A Delsarte–Yudin test of a cyclic code of length 35 and dimension 7 over GF(2) as a ground state of 1/r⁶ on S³⁴

N = 128 classical particles lie on the unit sphere in ℝ³⁵, and r is the chord between two. The energy E sums 1/r⁶ over all 8128 pairs, and E₀ is its minimum. The candidate is the sequences of length 35 over GF(2) that obey the linear recurrence with characteristic polynomial z⁷ + z⁶ + z⁴ + z³ + 1, with each symbol replaced by ±1 and the whole vector normalized.

Bounds are rounded outwards (lower ones down, upper ones up). Unlike other decimals, differences from a bound (also as percentages) use its printed value.

Words that differ in w places have the inner product 1 − (2/35)w. The code is linear, and listing it gives each word's partners as 10 at w = 14, 35 at w = 16, 70 at w = 18, 7 at w = 20, 5 at w = 28.

With t = x·y = 1 − r²/2, a pair has f(t) = 1/(2 − 2t)³. The zonal polynomials of S³⁴ are P₁ = t, P₂ = (35t² − 1)/34, P₃ = (37t³ − 3t)/34, P₄ = (481t⁴ − 74t² + 1)/408, … Decimals are calculated from unrounded values, and then rounded.
t | partners n | f | P₂ | P₃ | P₄
−3/5 | 5 | 125/4096 | 29/85 | −387/2125 | 2867/31875
−1/7 | 7 | 343/4096 | −1/119 | 55/5831 | −31/40817
−1/35 | 70 | 42875/373248 | −1/35 | 107/42875 | 3457/1500625
3/35 | 35 | 42875/262144 | −13/595 | −5013/728875 | 0.0011821
1/5 | 10 | 125/512 | 1/85 | −19/2125 | −31/10625
So E/N = ½ Σ n f = 8.4728. The candidate's structure factors S_k = 1 + Σ n P_k are S₁ = 0, S₂ = 0, S₃ = 0, S₄ = 1.6179, so it's a 3-design. Any configuration's S_k are sums of squares, and for h = Σ c_k P_k,
2E/N = 128c₀ − h(1) + Σ n (f − h) + Σ_(k≥1) c_k S_k.
A bound needs h ≤ f and c₁, c₂, … ≥ 0.

In an ideal 3-design, the 127 partners would have Σt = −1, Σt² = 93/35, Σt³ = −1. Gauss quadrature puts them at the roots of 1610t² + 595t − 29, that is at −0.4132, 0.0436, with weights 14.31, 112.69. Let h touch f nearby. The divided differences of f at −7/17, −7/17, 1/20, 1/20 are
order 0: 4913/110592, 4913/110592, 1000/6859, 1000/6859
order 1: 83521/884736, 0.21953, 60000/130321
order 2: 0.27097, 0.52164
order 3: 0.54286
Newton's products expand as
t + 7/17 = 7/17 + P₁
(t + 7/17)² = 2004/10115 + (14/17) P₁ + (34/35) P₂
(t + 7/17)²(t − 1/20) = 689/50575 + (22397/106930) P₁ + (263/350) P₂ + (34/37) P₃
So h = 0.14438 + 0.43126 P₁ + 0.67115 P₂ + 0.49884 P₃. The slack f − h = (7225/7206230016)(t + 7/17)²(t − 1/20)²(854873 − 1327010t + 541449t²)/(1 − t)³ is nonnegative on [−1, 1). Hence E₀/N ≥ (128c₀ − h(1))/2 ≈ (128 × 0.14438 − 1.7456)/2, and
8.367 ≤ E₀/N ≤ 8.473.

These bounds differ by 0.106, which is 8.9% of the 1.19 saved over random positions. Of the slack, 16.0% comes from t = −3/5, 6.3% from t = −1/7, 24.8% from t = −1/35, 5.1% from t = 3/35 and 47.8% from t = 1/5.

Lower degrees give 7.75 (degree 1, contacts at −0.008) and 8.10 (degree 2, contacts at −1, 0.013).